Order of two Bloch levels at M in a tetragonal lattice with space group P4₂/n

A particle in the infinite continuum has H = −∇² + V, with

V = 0.4 C₁ + 0.8 C₂ + 0.2 C₃
C₁ = sin x sin z + sin y sin z
C₂ = cos x cos y cos z
C₃ = sin(2x − y) sin z − sin(x + 2y) sin z

The coordinates are the phases bᵢ·r of the cell's reciprocal basis, so ∇² = ∂x² + ∂y² + 1.5∂z², with energies in units of ħ²b₁²/2m. Reciprocal vectors G = (h, j, l) have integer entries, and |G|² = h² + j² + 1.5l².

At Bloch vector k = (1/2, 1/2, 0), sector A is odd under (x, y, z) → (−y + π, x, −z + π). Sector B is even under (−y, x + π, z + π). Bound their lowest levels, E_A and E_B, and Δ = E_B − E_A.

Bounds are rounded outwards (lower ones down, upper ones up), and each term in a sum's upper bound is rounded up. Percentages, and bounds on Δ for this V, come from the printed numbers.

Term by term V ≥ −(0.4×2 + 0.8×1 + 0.2×2) = −2, and subdividing the cell proves V ≥ v = −1.21.

Sector A has symmetrized waves of kinetic energy 0.5, 2, 2, …, of which eleven are needed.

function | kinetic energy t | mean square
f₁ = sin(x/2 + y/2) − cos(x/2 − y/2) | 0.5 | 1
f₂ = sin(x/2 + y/2) sin z − cos(x/2 − y/2) sin z | 2 | 1/2
f₃ = sin(x/2 + y/2) cos z + cos(x/2 − y/2) cos z | 2 | 1/2
f₄ = cos(3x/2 + y/2) cos z + sin(x/2 − 3y/2) cos z | 4 | 1/2
f₅ = cos(3x/2 + y/2) sin z − sin(x/2 − 3y/2) sin z | 4 | 1/2
f₆ = sin(3x/2 − y/2) sin z + cos(x/2 + 3y/2) sin z | 4 | 1/2
f₇ = sin(3x/2 − y/2) cos z − cos(x/2 + 3y/2) cos z | 4 | 1/2
f₈ = sin(3x/2 + 3y/2) sin z + cos(3x/2 − 3y/2) sin z | 6 | 1/2
f₉ = sin(3x/2 + 3y/2) cos z − cos(3x/2 − 3y/2) cos z | 6 | 1/2
f₁₀ = cos(5x/2 − y/2) sin z − sin(x/2 + 5y/2) sin z | 8 | 1/2
f₁₁ = sin(5x/2 − 3y/2) sin z − cos(3x/2 + 5y/2) sin z | 10 | 1/2

C₁f₁ = −f₂ − (1/2) f₅ − (1/2) f₆
C₂f₁ = −(1/4) f₃ − (1/4) f₄ + (1/4) f₇ + (1/4) f₉
C₃f₁ = −(1/2) f₆ + (1/2) f₈ − (1/2) f₁₀ − (1/2) f₁₁
Vf₁ = −0.4 f₂ − 0.2 f₃ − 0.2 f₄ − 0.2 f₅ − 0.3 f₆ + 0.2 f₇ + 0.1 f₈ + 0.2 f₉ − 0.1 f₁₀ − 0.1 f₁₁

So f₁ has energy θ = 0.5, and squared couplings (after normalization) w₂ = 0.4²/2 = 0.08, w₃ = 0.2²/2 = 0.02, w₄ = 0.2²/2 = 0.02, w₅ = 0.2²/2 = 0.02, w₆ = 0.3²/2 = 0.045, w₇ = 0.2²/2 = 0.02, w₈ = 0.1²/2 = 0.005, w₉ = 0.2²/2 = 0.02, w₁₀ = 0.1²/2 = 0.005 and w₁₁ = 0.1²/2 = 0.005. Orthogonal to f₁, H ≥ t + v ≥ 2 − 1.21 = 0.79. By the Schur complement, any E below 0.79 with Σ w/(t + v − E) ≤ θ − E is a lower bound. At E = 0.26 the sum is 0.1/0.53 + 0.105/2.53 + 0.025/4.53 + 0.005/6.53 + 0.005/8.53 ≤ 0.189 + 0.042 + 0.006 + 0.001 + 0.001 = 0.239, and θ − E = 0.24, so E_A ≥ 0.26. Temple's inequality, with variance Σw = 0.24 and the second level at least 0.79, gives 0.5 − 0.24/0.29 ≥ −0.33. V averages 0 in f₂, so f₁ + u f₂ has energy (0.5 − 0.4 u + u²)/(1 + 0.5 u²), and u = 0.26 gives E_A ≤ 0.45.

Sector B starts at t = 0.5, 2, 2, …, of which ten are needed.

function | t | mean square
g₁ = cos(x/2 + y/2) − sin(x/2 − y/2) | 0.5 | 1
g₂ = cos(x/2 + y/2) cos z + sin(x/2 − y/2) cos z | 2 | 1/2
g₃ = sin(3x/2 + y/2) sin z − cos(x/2 − 3y/2) sin z | 4 | 1/2
g₄ = sin(3x/2 + y/2) cos z − cos(x/2 − 3y/2) cos z | 4 | 1/2
g₅ = cos(3x/2 − y/2) cos z + sin(x/2 + 3y/2) cos z | 4 | 1/2
g₆ = cos(3x/2 − y/2) sin z + sin(x/2 + 3y/2) sin z | 4 | 1/2
g₇ = cos(3x/2 + 3y/2) cos z − sin(3x/2 − 3y/2) cos z | 6 | 1/2
g₈ = cos(3x/2 + 3y/2) sin z − sin(3x/2 − 3y/2) sin z | 6 | 1/2
g₉ = sin(5x/2 − y/2) sin z + cos(x/2 + 5y/2) sin z | 8 | 1/2
g₁₀ = cos(5x/2 − 3y/2) sin z − sin(3x/2 + 5y/2) sin z | 10 | 1/2

C₁g₁ = (1/2) g₃ + (1/2) g₆
C₂g₁ = (1/4) g₂ − (1/4) g₄ + (1/4) g₅ + (1/4) g₇
C₃g₁ = −(1/2) g₆ − (1/2) g₈ + (1/2) g₉ + (1/2) g₁₀
Vg₁ = 0.2 g₂ + 0.2 g₃ − 0.2 g₄ + 0.2 g₅ + 0.1 g₆ + 0.2 g₇ − 0.1 g₈ + 0.1 g₉ + 0.1 g₁₀

Here θ = 0.5, and w₂ = 0.2²/2 = 0.02, w₃ = 0.2²/2 = 0.02, w₄ = 0.2²/2 = 0.02, w₅ = 0.2²/2 = 0.02, w₆ = 0.1²/2 = 0.005, w₇ = 0.2²/2 = 0.02, w₈ = 0.1²/2 = 0.005, w₉ = 0.1²/2 = 0.005 and w₁₀ = 0.1²/2 = 0.005. E must stay below 2 − 1.21 = 0.79. At E = 0.412 the sum is 0.02/0.378 + 0.065/2.378 + 0.025/4.378 + 0.005/6.378 + 0.005/8.378 ≤ 0.0530 + 0.0274 + 0.0058 + 0.0008 + 0.0006 = 0.0876, and θ − E = 0.088, so E_B ≥ 0.412. Temple's inequality, with variance Σw = 0.12, gives 0.5 − 0.12/0.29 ≥ 0.086. V averages 0 in g₂, so g₁ + u g₂ has energy (0.5 + 0.2 u + u²)/(1 + 0.5 u²), and u = −0.13 gives E_B ≤ 0.487.

So far −0.038 ≤ Δ ≤ 0.227, which leaves the order open. Now let P project on a sector's n functions of least kinetic energy, listed above or not. Ritz's upper bound ignores the rest. Schur's lower bound keeps the couplings to them, but lowers V to −1.21 among them. Aronszajn's lowers W = V + 1.21 ≥ 0 to WP(PWP)⁻¹PW, and also bounds the second level, which Temple's inequality needs.

sector | n | Ritz (upper) | Schur | Aronszajn | Temple | (upper − best lower)/splitting | time
A | 1 | 0.50 | 0.26 | 0.29 | −0.33 | 341% | 5 ms
A | 3 | 0.437 | 0.385 | 0.387 | 0.261 | 81% | 5 ms
A | 9 | 0.4075 | 0.3989 | 0.3991 | 0.3771 | 14% | 5 ms
A | 20 | 0.4020 | 0.4003 | 0.4004 | 0.3935 | 2.6% | 7 ms
A | 47 | 0.400615 | 0.400589 | 0.400589 | 0.400374 | 0.042% | 12 ms
A | 106 | 0.40059174 | 0.40059166 | 0.40059166 | 0.40059039 | 0.00013% | 32 ms
B | 1 | 0.500 | 0.412 | 0.417 | 0.086 | 135% | 4 ms
B | 3 | 0.487 | 0.451 | 0.452 | 0.358 | 57% | 5 ms
B | 9 | 0.4681 | 0.4607 | 0.4607 | 0.4427 | 12% | 5 ms
B | 20 | 0.46283 | 0.46207 | 0.46207 | 0.45848 | 1.2% | 7 ms
B | 47 | 0.4621714 | 0.4621645 | 0.4621645 | 0.4621003 | 0.011% | 13 ms
B | 106 | 0.46216506 | 0.46216501 | 0.46216501 | 0.46216434 | 8.1×10⁻⁵% | 34 ms

Hence 0.06157327 ≤ Δ ≤ 0.06157340, and A is lower. Among all the levels at this k (uncertified), E_A is shared by bands 1 and 2 and E_B is shared by bands 3 and 4.

First-order perturbation theory gives Δ = 0, missing the splitting. Second order gives 0.5 − 0.1/1.5 − 0.105/3.5 − 0.025/5.5 − 0.005/7.5 − 0.005/9.5 ≈ 0.397595 for A, which is provably too low, by about 4.9% of |Δ|. For B it gives 0.5 − 0.02/1.5 − 0.065/3.5 − 0.025/5.5 − 0.005/7.5 − 0.005/9.5 ≈ 0.462357, which is provably too high, by about 0.31% of |Δ|.

By Hellmann–Feynman, ⟨C⟩ is a level's slope in that term's amplitude. Every term has mean 0 in f₁ and g₁. The means in the converged states are uncertified, and the last column is proved.

term | mean in state A | in state B | Δ without the term
C₁ | −0.32 | −0.04 | [−0.000011, −0.000010]
C₂ | −0.06 | −0.07 | [0.0648, 0.0649]
C₃ | −0.07 | −0.01 | [0.0497, 0.0498]

Removing C₁ reverses the order.